Proving Temple's hypothesis for ¹Σ⁺, ³Σ⁺ and ³Π in two electrons on three charges 2/3 (line with spacings R and 5R/4, R = 2 bohr)

Two electrons move in the continuum around fixed point charges: X(1), X(2) and X(3) lie on a line in that order, with spacings R and 5R/4, where R = 2. In atomic units Ĥ = h₁ + h₂ + 1/r₁₂, with h = −∇²/2 − (2/3)/r_X(1) − (2/3)/r_X(2) − (2/3)/r_X(3). Energies omit the Coulomb energy among the centres, (4/9)/2 + (4/9)/2.5 + (4/9)/4.5 ≈ 0.499. The point group is C∞v, of whose rotations about the z axis only multiples of 45° are used to sort the states. In each of the sectors ¹Σ⁺ (totally symmetric), ³Σ⁺ and ³Π (transforming like x), the levels are E₀ ≤ E₁ ≤ …, with each multiplet counted once. How much repulsion must a bound on E₁ keep for Temple's inequality to bound E₀?

Bounds are rounded outwards (lower ones and ρ down, upper ones up). Gaps and widths come from the printed numbers, and the gaps are rounded up.

For a normalized ψ of K symmetrized correlated Gaussians, λ = ⟨Ĥ⟩ is an upper bound and r = (Ĥ − λ)ψ is the residual. If λ < ρ ≤ E₁, then (Ĥ − E₀)(Ĥ − ρ) ≥ 0, which gives Temple's E₀ ≥ λ − ‖r‖²/(ρ − λ). Even with half its kinetic energy, h is certified to stay above −1.1. So with T the electrons' kinetic energy and any s > 0, Ĥ + c ≥ (T + s)/2 for c = 2.2 + s/2. Dividing the product by Ĥ + c discounts the residual's short wavelengths, and gives the weighted bound E₀ ≥ λ − μ(ρ + c)/(ρ − λ) for a certified μ ≥ 2⟨r|(T + s)⁻¹|r⟩. Both norms are rounded up far enough to cover the rounding of λ.

The states of h below −0.096 are counted by the eigenvalues above 1 of its Birman–Schwinger kernel. Expanding that in 1518 Sturmians, with a bound on the rest, shows that eigenvalue number 31 is at most 0.962, so there are only 30: 10×σ + 6×π + 3×δ + φ. Gaussian orbitals |i⟩ approximate those, and 5×σ + 3×π + δ more allow for correlation. Bounds on their residuals prove h ≥ Σ eᵢ|i⟩⟨i| − 0.096(1 − P), where P projects on all 43. These are the main ones used below, with their radius about the centre of charge, their mean inverse distance from each kind of centre (which shows where they sit) and their e:

orbital | √⟨r²⟩ | ⟨1/r_X(1)⟩ | ⟨1/r_X(2)⟩ | ⟨1/r_X(3)⟩ | e
1σ | 2.04 | 0.56 | 0.77 | 0.41 | −0.8051
2σ | 2.96 | 0.49 | 0.41 | 0.60 | −0.5659
1π | 3.78 | 0.29 | 0.34 | 0.28 | −0.3653
3σ | 4.31 | 0.35 | 0.44 | 0.32 | −0.3429
4σ | 5.1 | 0.28 | 0.25 | 0.27 | −0.2675
2π | 5.6 | 0.22 | 0.22 | 0.23 | −0.2261
5σ | 6.9 | 0.20 | 0.19 | 0.22 | −0.2245
3π | 8.2 | 0.16 | 0.17 | 0.15 | −0.1812
6σ | 9.1 | 0.16 | 0.19 | 0.15 | −0.1690
7σ | 10 | 0.14 | 0.13 | 0.14 | −0.1418
8σ | 8.8 | 0.14 | 0.14 | 0.14 | −0.1328
4π | 9.1 | 0.13 | 0.13 | 0.13 | −0.1295
5π | 11 | 0.12 | 0.12 | 0.12 | −0.1256
6π | 14 | 0.10 | 0.10 | 0.09 | −0.1076

Without repulsion a configuration has its bare energy, the sum of its e. A state with an electron outside P is only known to lie above −0.8051 − 0.096 = −0.9011, a ceiling on every bound from these orbitals. Bazley's projection restores part of the repulsion: by Cauchy–Schwarz, 1/r₁₂ is at least the operator that is (Q r₁₂ Q)⁻¹ on a set Q of configurations and 0 elsewhere, so that replacement lowers every level. A bound is set either by an eigenvalue of the matrix inside Q or by something left outside. Q starts from the lowest two configurations. Each later step adds the lowest one outside if that holds the bound down, and otherwise the one that gains most at that step. The first few give a certificate: with their bare energies D on a diagonal and a rounded matrix M ≥ Q r₁₂ Q, completing squares in D + M⁻¹ − x leaves as many negative ones as there are eigenvalues below x. That is done with the exact M⁻¹ and shown rounded, without terms under 0.0005, and rounding M and x can leave it a little below the table's row for the same configurations. The conclusions use each table's last row, and not these short certificates. Each table also shows how far below λ the two bounds on E₀ fall with that ρ, rounded up.

¹Σ⁺ has 15·16/2 (σ⊗σ) + 9·10/2 (π⊗π) + 4·5/2 (δ⊗δ) + 1·2/2 (φ⊗φ) = 176 configurations. With K = 256 (49 s), λ = −1.1929816, ‖r‖² = 0.00279, s = 0.5, c = 2.45 and μ = 1.44×10⁻⁶.

added to Q | its bare energy | ρ set by | ρ | ρ − λ | Temple gap | weighted gap
nothing |  | 1σ 2σ | −1.371 | −0.1780184 | no bound | no bound
(1σ)² | −0.8051 − 0.8051 = −1.6102 | Q's matrix | −1.223 | −0.0300184 | no bound | no bound
1σ 2σ | −0.8051 − 0.5659 = −1.3710 | 1σ 3σ | −1.148 | 0.0449816 | 0.0621 | 0.0000417
1σ 3σ | −0.8051 − 0.3429 = −1.1480 | (2σ)² | −1.132 | 0.0609816 | 0.0458 | 0.0000312
(2σ)² | −0.5659 − 0.5659 = −1.1318 | 1σ 4σ | −1.073 | 0.1199816 | 0.0233 | 0.0000166
1σ 4σ | −0.8051 − 0.2675 = −1.0726 | 1σ 5σ | −1.030 | 0.1629816 | 0.0172 | 0.0000126
1σ 5σ | −0.8051 − 0.2245 = −1.0296 | Q's matrix | −1.007 | 0.1859816 | 0.0151 | 0.0000112
all 176 |  | Q's matrix | −0.991 | 0.2019816 | 0.0139 | 0.0000105

In this order it takes two configurations to lift ρ above λ. For the first three, with x = −1.006:

rows of M | rows of M⁻¹, to four decimals | diagonal of D + M⁻¹ − x
2.59  −0.20  −0.74 | 0.4080  0.0226  0.0706 | −0.1962
−0.20  2.77  0.27 | 0.0226  0.3645  −0.0195 | −0.0005
−0.74  0.27  4.19 | 0.0706  −0.0195  0.2524 | 0.1104

The quadratic form is about −0.196(v₁ − 0.115v₂ − 0.360v₃)² + 0.136(v₃ − 0.084v₂)² + 0.0012v₂². Outside Q nothing is below (2σ)² at −1.1318, so E₁ ≥ −1.1318.

³Σ⁺ has 15·14/2 (σ⊗σ) + 9·8/2 (π⊗π) + 4·3/2 (δ⊗δ) = 147 configurations. With K = 256 (39 s), λ = −1.0992914, ‖r‖² = 0.00295, s = 0.5, c = 2.45 and μ = 1.37×10⁻⁶.

added to Q | its bare energy | ρ set by | ρ | ρ − λ | Temple gap | weighted gap
nothing |  | 1σ 3σ | −1.148 | −0.0487086 | no bound | no bound
1σ 2σ | −0.8051 − 0.5659 = −1.3710 | Q's matrix | −1.116 | −0.0167086 | no bound | no bound
1σ 3σ | −0.8051 − 0.3429 = −1.1480 | 1σ 4σ | −1.073 | 0.0262914 | 0.113 | 0.0000718
1σ 4σ | −0.8051 − 0.2675 = −1.0726 | 1σ 5σ | −1.030 | 0.0692914 | 0.0426 | 0.0000281
1σ 5σ | −0.8051 − 0.2245 = −1.0296 | 1σ 6σ | −0.975 | 0.1242914 | 0.0238 | 0.0000163
1σ 6σ | −0.8051 − 0.1690 = −0.9741 | 1σ 7σ | −0.947 | 0.1522914 | 0.0194 | 0.0000136
1σ 7σ | −0.8051 − 0.1418 = −0.9469 | 1σ 8σ | −0.938 | 0.1612914 | 0.0183 | 0.0000129
all 147 |  | Q's matrix | −0.928 | 0.1712914 | 0.0173 | 0.0000122

In this order it takes two configurations to lift ρ above λ. For the first three, with x = −0.929:

rows of M | rows of M⁻¹, to four decimals | diagonal of D + M⁻¹ − x
3.93  −0.14  −0.07 | 0.2548  0.0086  0.0043 | −0.1872
−0.14  4.42  −0.50 | 0.0086  0.2290  0.0224 | 0.0100
−0.07  −0.50  5.15 | 0.0043  0.0224  0.1964 | 0.0528

The quadratic form is about −0.187(v₁ − 0.046v₂ − 0.023v₃)² + 0.0529(v₃ + 0.426v₂)² + 0.0008v₂². Outside Q nothing is below 1σ 5σ at −1.0296, so E₁ ≥ −1.0296.

³Π has 15·9 (σ⊗π) + 9·4 (π⊗δ) + 4·1 (δ⊗φ) = 175 configurations. With K = 256 (61 s), λ = −0.927813, ‖r‖² = 0.00270, s = 0.5, c = 2.45 and μ = 7.00×10⁻⁶. This ψ also reaches ³Φ, which Bazley's bound puts above −0.9011.

added to Q | its bare energy | ρ set by | ρ | ρ − λ | Temple gap | weighted gap
nothing |  | 1σ 2π | −1.032 | −0.104187 | no bound | no bound
1σ 1π | −0.8051 − 0.3653 = −1.1704 | 1σ 3π | −0.987 | −0.059187 | no bound | no bound
1σ 2π | −0.8051 − 0.2261 = −1.0312 | 1σ 4π | −0.935 | −0.007187 | no bound | no bound
1σ 3π | −0.8051 − 0.1812 = −0.9863 | 1σ 4π | −0.935 | −0.007187 | no bound | no bound
1σ 4π | −0.8051 − 0.1295 = −0.9346 | 2σ 1π | −0.932 | −0.004187 | no bound | no bound
2σ 1π | −0.5659 − 0.3653 = −0.9312 | 1σ 5π | −0.931 | −0.003187 | no bound | no bound
1σ 5π | −0.8051 − 0.1256 = −0.9307 | 1σ 6π | −0.913 | 0.014813 | 0.183 | 0.000727
1σ 6π | −0.8051 − 0.1076 = −0.9127 | ceiling | −0.902 | 0.025813 | 0.105 | 0.000420

In this order it takes six configurations to lift ρ above λ. For the first five, with x = −0.854:

rows of M | rows of M⁻¹, to four decimals | diagonal of D + M⁻¹ − x
4.22  −0.14  −0.97  0.04  −0.05 | 0.2440  0.0056  0.0296  −0.0013  0.0031 | −0.0724
−0.14  5.62  0.11  −0.15  −0.32 | 0.0056  0.1789  −0.0018  0.0030  0.0127 | 0.0017
−0.97  0.11  7.98  0.08  0.00 | 0.0296  −0.0018  0.1289  −0.0013  0.0002 | −0.0034
0.04  −0.15  0.08  8.84  −0.01 | −0.0013  0.0030  −0.0013  0.1132  0.0004 | 0.0326
−0.05  −0.32  0.00  −0.01  4.54 | 0.0031  0.0127  0.0002  0.0004  0.2212 | 0.1440

The quadratic form is about 0.144(v₅ + 0.021v₁ + 0.088v₂ + 0.001v₃ + 0.003v₄)² − 0.0725(v₁ − 0.074v₂ − 0.408v₃ + 0.018v₄)² + 0.0326(v₄ + 0.089v₂ − 0.057v₃)² + 0.0086(v₃ + 0.061v₂)² + 0.0007v₂². Outside Q nothing is below 1σ 5π at −0.9307, so E₁ ≥ −0.9307. That is still below λ.

Below, E₀ is enclosed by λ and the smallest gap. Separate Ritz calculations bound E₁ from above. The width of E₀'s enclosure is given relative to the ionization energy (the ion's ground energy, from a separate trial function, less this level's upper bound: −0.805 + 1.192 = 0.387 for ¹Σ⁺, −0.805 + 1.099 = 0.294 for ³Σ⁺, −0.805 + 0.927 = 0.122 for ³Π).

sector | leading configurations of E₀ → E₁ (uncertified) | E₀ | width | E₁ | E₁ − E₀
¹Σ⁺ | (1σ)² (83%) → 1σ 2σ (72%) | [−1.1929921, −1.1929816] | 0.0027% | [−0.991, −0.980] | [0.201, 0.213]
³Σ⁺ | 1σ 2σ (95%) → 1σ 3σ (65%) | [−1.0993036, −1.0992914] | 0.0041% | [−0.928, −0.925] | [0.171, 0.175]
³Π | 1σ 1π (80%) → not identified | [−0.928233, −0.927813] | 0.34% | [−0.902, −0.863] | [0.025, 0.066]

The second Ritz value of ψ's Gaussians, −0.922 in ³Σ⁺ and −0.859 in ³Π, is above E₁ and would be a false ρ. The lowest triplet is ³Σ⁺, as the same methods give ³Π ≥ −0.928233 and at least −0.9011 in every other sector.